29 + 3 unequal charges on the sphere S⁴ with the logarithmic repulsion −ln r

32 classical particles lie on the unit sphere in ℝ⁵: 29 of kind A with charge q = 1 and 3 of kind B with charge q = 3. A pair at chord distance r has the energy qq′ times −ln r. Enclose the lowest total energy E₀.

Bounds are rounded outwards (lower ones down, upper ones up). Unless stated otherwise, gaps come from the printed bounds.

With t = x·y = 1 − r²/2, two unit charges have f(t) = −½ ln(2 − 2t). The zonal polynomials of S⁴ are P₁ = t, P₂ = (5t² − 1)/4, P₃ = (7t³ − 3t)/4, P₄ = (21t⁴ − 14t² + 1)/8, … By the addition theorem, Σ_ij z_i z_j P_k(t_ij) ≥ 0 for any weights z.

First take z = q. Then any h = Σ c_k P_k ≤ f with c₁, c₂, … ≥ 0 gives E₀ ≥ [1444c₀ − 56h(1)]/2, as Σq = 38 and Σq² = 56. That is the Delsarte–Yudin problem for M = 361/14 ≈ 25.786 equal particles. If their low multipoles vanished, a particle's partners would have Σ t^j = M⟨t^j⟩ − 1, with the uniform average ⟨t^j⟩, that is −1, 4.1571, −1, 1.2102, −1, … The best h of degree m touches f at the nodes t of their Gauss or Radau rule, with weights w, and proves 28 Σ w f. The table uses the unrounded t and w.
m | t (w) | f(t) | lower bound
1 | −0.040 (24.79) | −0.3664 | −254.3
2 | −1 (3.79), 0.133 (21) | −0.6931, −0.2754 | −235.41
3 | −0.513 (10.57), 0.311 (14.22) | −0.5537, −0.1603 | −227.65
4 | −1 (0.69), −0.418 (11.24), 0.342 (12.85) | −0.6931, −0.5212, −0.1375 | −226.98

A single h touches f at the same t for all pairs, whatever their charges. Instead give pairs of the kinds a and b their own h_ab = c_ab + Σ G_k[a, b] P_k ≤ f. If the matrices G_k are positive semidefinite, each multipole term T_k = ½ Σ_ij q_i q_j G_k[a_i, a_j] P_k(t_ij) is nonnegative, and E is a constant plus Σ_pairs qq′(f − h_ab) + Σ T_k. A certificate of degree 4, checked in interval arithmetic, is
h_AA = −0.28615 + 0.5894 P₁ + 0.2692 P₂ + 0.1273 P₃ + 0.0405 P₄
h_AB = −0.29312 + 0.5613 P₁ + 0.2222 P₂ + 0.0755 P₃ + 0.0095 P₄
h_BB = −0.301 + 0.5346 P₁ + 0.1835 P₂ + 0.0448 P₃ + 0.0023 P₄
The G_k pass an exact positivity test, with determinants 3.6×10⁻⁵, 2.5×10⁻⁵, 2.8×10⁻⁶, 2.9×10⁻⁶. The constant is qq′c_ab for each pair, less ½q² Σ_k G_k[a, a] for each particle:
E₀ ≥ 406 × (−0.28615) + 261 × (−0.29312) + 27 × (−0.301) − 14.5 × 1.0264 − 13.5 × 0.7652 = −226.02122.

Semidefinite programs give the best certificates. The middle columns are the dual optimum's nearest shell with at least 0.05 partners, as t (partners), and are uncertified.
degree | A around A | A around B | B around B | lower bound | seconds
1 | −0.014 (28) | −0.072 (29) | −0.133 (2) | −254.1 | 0.06
2 | 0.176 (23.65) | 0.078 (24.4) | −0.029 (2) | −235.11 | 0.08
4 | 0.442 (12.69) | 0.209 (17.86) | 0.019 (2) | −226.007 | 0.1
5 | 0.455 (11.89) | 0.242 (15.95) | 0.048 (2) | −225.730 | 0.2
6 | 0.455 (11.89) | 0.242 (15.95) | 0.048 (2) | −225.730 | 0.2
10 | 0.453 (11.94) | 0.244 (15.86) | 0.046 (2) | −225.730 | 0.3
18 | 0.453 (11.94) | 0.244 (15.86) | 0.046 (2) | −225.730 | 0.5

The best of 800 numerical descents has its nearest pairs in these ranges (up to four in a row).
pairs | t (partners) | energy of all such pairs
A around A | 0.57 to 0.2 (12), 0.13 to −0.96 (16) | −120.9266
A around B | 0.31 to 0.12 (14.67), 0.05 (0.67), −0.18 (0.33), −0.33 (0.33) | −96.4071
B around B | 0.08 (2) | −8.1878
So −225.730 ≤ E₀ ≤ −225.521. Relative to the correlation energy (the 33.64 saved over random positions), the gap is 4.3% with a single h of degree 4, and with matrices 85% at degree 1, 29% at 2, 1.4% at 4, 0.62% at 5, 0.62% at 6, 0.62% at 10 and 0.62% at 18.

From unrounded values, the last gap comes from f − h on AA pairs (34%), T₅ (28%), f − h on AB pairs (18%), T₄ (8%) and other terms, each no larger (12% in all). In the degree-18 certificate, the top eigenvectors of G₁, G₂, …, times the charges, weight a B 2.83, 2.36, 1.55, 0.36, −0.97 times as much as an A, against the charge ratio 3.